Delsarte–Yudin and Cohn–Woo three-point bounds for 16 axes on ℝP³ with the Riesz repulsion 1/r⁶

N = 16 undirected axes in ℝ⁴ act as classical particles. Two at an angle θ have the distance r = sin θ. (As unit quaternions they are orientations of a rigid body, and θ is half the rotation angle.) The energy E sums 1/r⁶ over all 120 pairs, and E₀ is its minimum.

Bounds are rounded outwards (lower ones down, upper ones up) after allowing for numerical error, which can move even a round value. The percentages that pairs and triples leave or close come from the printed bounds, and shares of the slack are rounded so that they add up.

With t = cos²θ, a pair has f(t) = 1/(1 − t)³. The zonal polynomials of ℝP³ are P₁ = (4t − 1)/3, P₂ = (16t² − 12t + 1)/5, P₃ = (64t³ − 80t² + 24t − 1)/7, P₄ = (256t⁴ − 448t³ + 240t² − 40t + 1)/9, … By the addition theorem, each structure factor S_k = 1 + (1/8) Σ_pairs P_k(t) is a sum of squares. For h = Σ c_k P_k,
E = 128 c₀ − 8 h(1) + Σ_pairs (f − h) + 8 Σ_(k≥1) c_k S_k,
so E₀ ≥ 128 c₀ − 8 h(1) if h ≤ f and c₁, c₂, … ≥ 0.

Where should h touch f? The uniform moments are ⟨t^j⟩ = 1/4, 1/8, 5/64, … If S₁ to S_m vanished, a particle's 15 partners would have Σ t^j = 16⟨t^j⟩ − 1 = 3, 1, 1/4, … up to j = m. Rule m, the Gauss or Radau quadrature for these sums, puts w partners at each root t of a polynomial. As f's derivatives are nonnegative, its Hermite interpolant there is an h ≤ f. Each has c_k ≥ 0, and proves E₀ ≥ 8 Σ w f. The last column is the rule's own 1 + Σ w P_(m+1)(t), which no real configuration can make negative. All entries are calculated from the unrounded t and w.
m | polynomial | t (w) | f(t) | lower bound | S_(m+1)
1 | 5t − 1 | 1/5 (15) | 1.953 | 234.3 | −1.3
2 | t(3t − 1) | 0 (6), 1/3 (9) | 1.000, 3.375 | 290.9 | 0.76
At m = 3, 24t² − 3t − 1 has a root outside (0, 1). Rule 2 has S₄ = 2.6, S₅ = −0.43, S₆ = 1.3, S₇ = 1.3, S₈ = 1.0. Imposing S_k ≥ 0 up to k = 14 gives 293.4.

For an explicit h of degree 2, round the nodes to 0, 0.3, 0.3 (doubled where h is tangent). Calculated unrounded and shown to 3 decimals, f's divided differences are
order 0: 1, 2.915, 2.915
order 1: 6.385, 12.495
order 2: 20.367
h = 1 + 6.385t + 20.367t(t − 0.3)
= 1 + 0.275t + 20.367t²
= 3.615 + 11.662 P₁ + 6.365 P₂.
Here f − h = t(t − 0.3)² f⁽³⁾(ξ)/6 ≥ 0, h(1) = 21.64 and E₀ ≥ 289.

Could real particles follow rule 2? Call its shells A, B. The polynomials ℓ_a = Σ ℓ_ak P_k that are 1 on shell a and 0 on the others are 0.25 − 2.25 P₁, 0.75 + 2.25 P₁. Sums of their products would be uniform averages, so a pair in shell c, at t, would carry 16 Σ ℓ_ak ℓ_bk P_k(t)/n_k − ℓ_a(1)δ_bc − ℓ_b(1)δ_ac triangles with the other sides a and b, where n_k = 1, 9 counts harmonics. The table uses the unrounded t and ℓ.
ab on c | Gram determinant (best signs) | count
AA on A | 1 | 2
AB on A | 0.667 | 3
BB on A | 0.333 | 6
AA on B | 0.667 | 2
AB on B | 0.333 | 4
BB on B | 0.385 | 4
The counts show no obstruction.

For three distinct particles x, y, z let u = x·y, v = x·z, p = y·z − uv and q = (1 − u²)(1 − v²). The zonal polynomials of the azimuths about x become Q₀ = 1, Q₁ = p, Q₂ = (3p² − q)/2, Q₃ = (5p³ − 3pq)/2, Q₄ = (35p⁴ − 30p²q + 3q²)/8, Q₅ = (63p⁵ − 70p³q + 15pq²)/8, … Averaged over triples, for i, j of the parity of k, M_k[i, j] = 14⟨u^i v^j Q_k⟩ + ⟨u^(i+j) (1 − u²)^k⟩ is positive semidefinite, by the same addition theorem, and the Gram determinant requires q ≥ p². A semidefinite program adds this up to total degree D, and interval arithmetic verifies its bound.
D | moments | nearest shells t (w) with w > 0.06, uncertified | lower bound | seconds
8 | 14 | 0.01 (6.5), 0.34 (8.5) | no gain | 0.3
12 | 33 | 0 (4.5), 0.05 (2.1), 0.32 (2.4), 0.35 (5.9) | 294.84 | 0.3
16 | 63 | 2×10⁻⁵ (3.8), 0.05 (2.7), 0.13 (0.5), 0.35 (7.9) | 296.98 | 0.8
20 | 107 | 4×10⁻⁵ (4.2), 0.03 (0.9), 0.09 (2), 0.27 (0.1), 0.36 (7.8) | 297.23 | 4.0
24 | 168 | 0.0001 (3.6), 0.03 (2), 0.1 (1.6), 0.26 (0.1), 0.36 (7.8) | 297.28 | 38

The best of 1000 numerical descents has, numerically, 6 kinds of site (4 + 4 + 4 + 2 + 1 + 1), with t from 0 to 0.402. Its verified energy gives 297.28 ≤ E₀ ≤ 304.08. Pairs alone leave 3.5% of the upper bound. Triples close 0% of that at D = 8, 13.5% at D = 12, 33.5% at D = 16, 35.9% at D = 20 and 36.3% at D = 24, leaving 2.2%.

At D = 16 the gain over pairs (uncertified) falls to 94% without q ≥ p², 24% without M₁, 16% without M₂, 13% without M₃, 80% without M₄ and 65% without M₅. It stays above 95% without M₀. These tests don't cover the other constraints. At D = 24, S₁ to S₆ are 0.00038, 0.017, 0.88, 2.1, 0.22, 0.79 in the relaxed optimum and 0.0038, 0.065, 0.85, 2.0, 0.39, 0.72 in the trial. On the trial, the certificate's slack comes from M₂ (49%), M₅ (22%), M₄ (6%) and smaller terms (23%). No pair's slack can exceed the gap, so interval bounds on it show that a ground state has every r ≥ 0.4.